He⁺ in a hard sphere with a field gradient and a transverse electric field

In atomic units and without spin, H = ½p² − 2/r − 0.07(2z² − x² − y²) + 0.7x in the continuum ball r < 3, with ψ = 0 at its wall. Enclose E, the lowest level with even parity in y and odd parity in z. Levels are counted within that sector.

Bounds are rounded outwards (lower ones and floors down, upper ones up). Gaps come from the printed numbers.

Split off U = −0.07(2z² − x² − y²) + 0.7x, which is at least −1.26 − 2.1 = −3.36 in the ball. The rest separates, and local energies bound its first levels:
level | orbital (m) | at least | with U = −3.36
1 | 2p (0) | −0.223 | −3.583
2 | 3d (1) | 0.721 | −2.639
3 | 4f (0) | 1.686 | −1.674
4 | 4f (2) | 1.686 | −1.674
5 | 3p (0) | 1.686 | −1.674
6 | 5g (1) | 2.750 | −0.610
7 | 5g (3) | 2.750 | −0.610
8 | 4d (1) | 3.208 | −0.152
9 | 6h (0) | 3.931 | 0.571
10 | 6h (2) | 3.931 | 0.571
11 | 6h (4) | 3.931 | 0.571
12 | 5f (0) | 4.773 | 1.413

Try f = r(3 − r)Y(1, 0), where Y(ℓ, m) are normalized spherical harmonics with Condon–Shortley signs, taken real and going as cos mφ.
  (2z² − x² − y²)Y(1, 0) = r²[(4/5)Y(1, 0) + (6√21/35)Y(3, 0)], and ⟨r²⟩ = 15/4.
  xY(1, 0) = r[−(√5/5)Y(2, 1)], and ⟨r⟩ = 15/8.
With ⟨½p²⟩ = 7/6 and ⟨1/r⟩ = 7/12, E ≤ 7/6 − 7/6 − 0.21 ≤ −0.210, and the variance is 0.9806. Temple's bound E ≥ ⟨H⟩ − variance/(ρ − ⟨H⟩) needs a floor ρ under level 2 but above ⟨H⟩, and −2.639 is too low.

To raise it, replace U by sU − 3.36(1 − s), so that every level rises with s. A floor ρ for one level then stays valid at larger s. There, each negative root of (H − ρ)v = μ(H − ρ)²v in a basis gives a floor ρ + 1/μ for one of the levels below (Lehmann). With 308 polynomials, and each s chosen beforehand from their Ritz values:
s | floor used | new floors, from level 1 | seconds, given the matrices
0.2 | 1.413 for level 12 | −2.952, −1.992, −1.076, −1.011, −1.002, 0.029, 0.070, 0.504, 1.204, 1.219, 1.262 | 0.2
0.4 | 1.204 for level 9 | −2.342, −1.362, −0.490, −0.364, −0.331, 0.658, 0.743, 1.158 | 0.04
0.5 | 1.158 for level 8 | −2.044, −1.054, −0.202, −0.047, 0.003, 0.970, 1.076 | 0.03
0.75 | 0.970 for level 6 | −1.321, −0.297, 0.508, 0.732, 0.829 | 0.03
0.8 | 0.732 for level 4 | −1.179, −0.148, 0.648 | 0.03
1 | 0.648 for level 3 | −0.622, 0.441 | 0.03
With ρ = 0.441 as the floor for level 2, the single function f gives E ≥ −0.2100 − 0.9806/0.651 ≥ −1.8. Four orthogonal functions, each normalized, do better:
function | row of H | row of H² | coefficient
r(3 − r)Y(1, 0) | −0.2100, 0.5909, −0.6062, 0 | 1.0247, 2.3882, −0.6972, −0.9835 | 10
r(3 − r)(r − 15/8)Y(1, 0) | 0.5909, 1.9340, −0.2817, −0.5190 | 2.3882, 11.5690, −1.7922, −4.0885 | −2
r²(3 − r)Y(2, 1) | −0.6062, −0.2817, 0.9084, 0.9318 | −0.6972, −1.7922, 3.7101, 9.6030 | 4
r²(3 − r)(r − 21/10)Y(2, 1) | 0, −0.5190, 0.9318, 4.0510 | −0.9835, −4.0885, 9.6030, 39.3934 | −1
That mixture has ⟨H⟩ ≈ −71.8338/121 ≈ −0.5937, ⟨H²⟩ ≈ 51.3642/121 ≈ 0.4245 and variance 0.0720, so −0.664 ≤ E ≤ −0.593.

Lehmann's lower bound is Temple's for the best mixture. Here it and Ritz's upper bound use polynomials in r, x, y and z that vanish at the wall, and Δ ≈ 1.06 is the distance to level 2.
degree | functions | Lehmann from 0.441 | Ritz | gap/Δ | seconds, given the matrices
2 | 1 | −1.8 | −0.2 | 1.5 | 0.003
3 | 3 | −0.76 | −0.55 | 0.20 | 0.003
4 | 7 | −0.644 | −0.613 | 0.029 | 0.003
5 | 13 | −0.6249 | −0.6205 | 0.0042 | 0.003
6 | 22 | −0.62160 | −0.62123 | 3.5e-4 | 0.003
8 | 50 | −0.6212997 | −0.6212956 | 3.9e-6 | 0.004
10 | 95 | −0.621295921 | −0.621295906 | 1.4e-8 | 0.007
The first floor, −2.639, is below E itself.

The best function has ⟨2z² − x² − y²⟩ ≈ 2.24 (f has 3.00) and ⟨x⟩ ≈ −0.649 (f has 0), and its largest weights are 0.8108 on Y(1, 0), 0.1791 on Y(2, 1), 0.0093 on Y(3, 2), 4.8e-4 on Y(4, 1) and 2.8e-4 on Y(4, 3) (uncertified).

Scaling the applied fields:
factor | steps in s | level 2's floor before | after | lower | upper
0.1 | 1 | 0.385 | 0.711 | −0.23986 | −0.23985
0.3 | 1 | −0.287 | 0.630 | −0.29168 | −0.29167
0.7 | 5 | −1.631 | 0.561 | −0.45466 | −0.45465
1 | 6 | −2.639 | 0.441 | −0.62130 | −0.62129
1.3 | 6 | −3.647 | −0.451 | −0.81917 | −0.81916